Bounds on the spin states of a square-planar d⁷ complex

The cluster has seven orbitals and 11 electrons, with model parameters in eV:
- ion A: orbitals xz, yz, xy, z² and x²−y² at ε = −28.8, with x²−y² raised by 1.5; U = 6, J = 0.8
- ligand L: orbitals z² and x²−y² at ε = 0; no interaction
Each atom has Σ εᵢnᵢ + U Σ nᵢ↑nᵢ↓, plus Kanamori's (U − 5J/2)nᵢnⱼ − 2J Sᵢ·Sⱼ + J(c†ᵢ↑c†ᵢ↓cⱼ↓cⱼ↑ + h.c.) for each pair of its orbitals. The hopping −t Σσ (c†ᵢσ cⱼσ + h.c.) has t = 1.2 for A(z²)–L(z²); t = 2.04 for A(x²−y²)–L(x²−y²). Ligand orbitals are named after the d orbitals whose symmetry they share.

E(S) is this finite model's lowest energy with total spin S, measured from −113.3 eV, the rounded minimum without hopping. Which spin is lowest, and how much of the Hilbert space does a proof need?

Bounds are rounded outwards (lower ones down, upper ones up, after a tiny safety margin that can shift even round values). Unless stated otherwise, differences and percentages come from the printed numbers.

Write n(s) for an atom with n electrons and spin s. The atomic multiplets used below are
- A: 7(3/2) at −113.3; 7(1/2) at −111.985, −109.4 and −106.615; 8(1) at −111.3 and −109.8; 8(0) at −110.838, −109.7, −108.2 and −104.562; 9(1/2) at −105.7 and −104.2; 10(0) at −95
- L: 0 for any filling

Sort the states of spin S into classes by the multiplet on each atom. If a state's parts have lengths xₖ, then ⟨H⟩ ≥ Σ fₖxₖ² − 2Σ τₖₗxₖxₗ, where fₖ is class k's atomic energy and τₖₗ, for l < k, is the norm of the hopping between two classes. So this comparison matrix's lowest eigenvalue bounds E(S) from below. H also conserves the parity of the electron count in each of {A(z²), L(z²)}, {A(x²−y²), L(x²−y²)}, A(xz), A(yz) and A(xy), so each parity sector can have its own matrix, and E(S) is at least the least of their bounds. Numerically a lowest state lies in (odd, even, even, even, even) for S = 1/2 and (odd, odd, odd, even, even) for S = 3/2. There the matrix has 12 classes for S = 1/2 and four classes for S = 3/2.

class | A L | f | τ to earlier rows, S = 1/2 | τ to earlier rows, S = 3/2 | x² at the bound, S = 1/2 | true weight
1 | 7(3/2) 4(0) | 0 | no such state | – | – | –
2 | 7(1/2) 4(0) | 1.315 | – | no such state | 0.423 | 0.442
3 | 8(1) 3(1/2) | 2 | 2.41 to 2 | 1.20 to 1 | 0.334 | 0.344
4 | 8(0) 3(1/2) | 2.462 | 1.19 to 2 | no such state | 0.095 | 0.090
5 | 8(1) 3(1/2) | 3.5 | no such state | 2.04 to 1 | – | –
6 | 8(0) 3(1/2) | 3.6 | 1.39 to 2 | no such state | 0.066 | 0.056
7 | 7(1/2) 4(0) | 3.9 | – | no such state | 0.0001 | <10⁻⁵
8 | 8(0) 3(1/2) | 5.1 | 0.161 to 2, 1.20 to 7 | no such state | 0.002 | 0.0001
9 | 7(1/2) 4(0) | 6.685 | 0.669 to 3, 0.0453 to 4, 0.386 to 6, 0.578 to 8 | no such state | 0.004 | 0.004
10 | 9(1/2) 2(0) | 7.6 | 1.04 to 3, 1.39 to 4, 0.600 to 6 | no such state | 0.017 | 0.010
11 | 9(1/2) 2(1) | 7.6 | 0.600 to 3, 2.41 to 4, 1.04 to 6 | no such state | 0.024 | 0.023
12 | 8(0) 3(1/2) | 8.738 | 0.0372 to 2, 1.05 to 9, 0.381 to 10, 0.660 to 11 | no such state | 0.001 | 0.0005
13 | 9(1/2) 2(0) | 9.1 | 2.50 to 3, 0.159 to 4, 1.44 to 6, 1.04 to 8, 0.579 to 12 | no such state | 0.032 | 0.029
14 | 9(1/2) 2(1) | 9.1 | no such state | 2.04 to 3, 1.20 to 5 | – | –
15 | 10(0) 1(1/2) | 18.3 | 1.44 to 10, 2.50 to 11, 1.20 to 13 | no such state | 0.002 | 0.001

With their entries unrounded, the matrices' lowest eigenvalues are at least −1.952 and −1.428. Next, keep all states below a cut in f. Alone they give an upper bound. Keeping their coupling to the rest, whose own block is replaced by floors from its comparison matrix, gives a lower bound. For S = 1/2 the cuts keep 0, 29, 84 and 110 of 112 states. The last row is a verified diagonalization, and the others took 0.2 s in all.

method | E(1/2) | E(3/2)
classes by charge alone | ≥ −2.163 | ≥ −1.768
classes by multiplet | ≥ −2.926 | ≥ −1.521
classes by multiplet and parity | ≥ −1.952 | ≥ −1.428
cut at 1 eV | ≥ −1.952 | [−1.428, 0.001]
cut at 3 eV | [−1.952, −1.014] | [−1.428, −0.562]
cut at 6 eV | [−1.952, −1.250] | [−1.428, −1.302]
cut at 10 eV | [−1.847, −1.821] | [−1.428, −1.427]
all states | [−1.8467, −1.8466] | [−1.4274, −1.4273]

For S = 1/2 the multiplet bound in the sector shown misses the last row's upper end by 0.1054 eV, or 5.7% of |E(1/2)|, which measures the gain from hopping. Making the true state's couplings between classes all negative accounts for 67% of the unrounded slack; that part is interference around loops of classes. Finer classes needn't help: for S = 1/2, splitting the charge classes by multiplet lowers the bound. The ground state is a doublet, and the quartet is 419.2 to 419.4 meV higher. Given its upper bound, the rows down to classes by charge alone already exclude the other spin shown.

With every hopping scaled, the bound by multiplet and parity and a numerical eigenvector give these brackets.

factor | E(1/2) | E(3/2) | width/|E(1/2)|
0.25 | [0.8596, 0.8626] | [−0.11592, −0.11591] | –
0.5 | [0.045, 0.066] | [−0.43116, −0.43115] | –
1.5 | [−4.227, −3.991] | [−2.67370, −2.67369] | 5.9%
2 | [−6.659, −6.272] | [−4.04410, −4.04409] | 6.2%